The saturation field of a spin-(1, ½) Heisenberg strip with two sites and two triangles per cell

Each cell n ∈ ℤ has spins aₙ and bₙ of lengths 1 and ½ (ħ = 1), and

H = H₀ − h Sᶻ_total, with H₀ = Σₙ [aₙ·bₙ + bₙ·aₙ₊₂ + 0.75 aₙ·aₙ₊₁ + aₙ·aₙ₊₂].

Bracket h_sat, the least h at which the polarized state is a ground state.

Upper bounds are rounded up.

The polarized state has ⟨H₀⟩ = 2 × 1/2 + 0.75 × 1 + 1 = 2.75 per cell. A magnon (one spin lowered by a step) of momentum k costs an eigenvalue of h + T, where the Hermitian matrix T has

T_aa = −4.5 + 1.5 cos k + 2 cos 2k, T_bb = −2, T_ab = 0.5√2 (1 + e^(−2ik)).

With u = cos k, det(h + T) = h² + 4u²h + 1.5uh − 8.5h − 10u² − 3u + 13. This is h(h − 3) at k = 0 and h² − 6h + 6 at k = π. Over all k, the largest root in h occurs at k ≈ 0.567π. Below it a magnon lowers the energy, so h_sat ≥ h₁ ≈ 6.657537.

For each spin let ν = s − Sᶻ and β = S⁺/√(2s). Then, summing the quadratic form over sites, H = const + β†(h + T)β + V, with

V = Σₙ [ν(aₙ)ν(bₙ) + ν(bₙ)ν(aₙ₊₂) + 0.75 ν(aₙ)ν(aₙ₊₁) + ν(aₙ)ν(aₙ₊₂) + (h − 4.5) ν(aₙ)(ν(aₙ) − 1)/2].

Every part is nonnegative at h₁, so h_sat = h₁ exactly.

For comparison, H is the sum of the translates of

K = (1/2) (a₁·b₁ + a₂·b₂) + b₁·a₃ + (3/8) (a₁·a₂ + a₂·a₃) + a₁·a₃ − h[(1/3) (aᶻ₁ + aᶻ₂ + aᶻ₃) + (1/2) (bᶻ₁ + bᶻ₂)],

whose polarized state lies below all its states with 1, 2, 3 and 4 magnons beyond h ≈ 8.3873, 6.932, 5.104 and 4.025 respectively (no larger number needs more than the highest of these), so h_sat ≤ 8.388. Adding to K the best terms that cancel between translates gives 6.65754.

With coupling g on aₙ·bₙ + bₙ·aₙ₊₂ + aₙ·aₙ₊₂, the cluster b₁…a₄ confirms each h₁ as h_sat to 0.00001:

g | h₁ | reached at
−1 | √6 ≈ 2.4495 | k = π
0.25 | (63 + √1921)/32 ≈ 3.3384 | k ≈ 0.787π
0.5 | (177 + √9697)/64 ≈ 4.3043 | k ≈ 0.633π
1.5 | 9.1069 | k ≈ 0.546π
2 | 11.5810 | k ≈ 0.534π
3 | 16.5546 | k ≈ 0.523π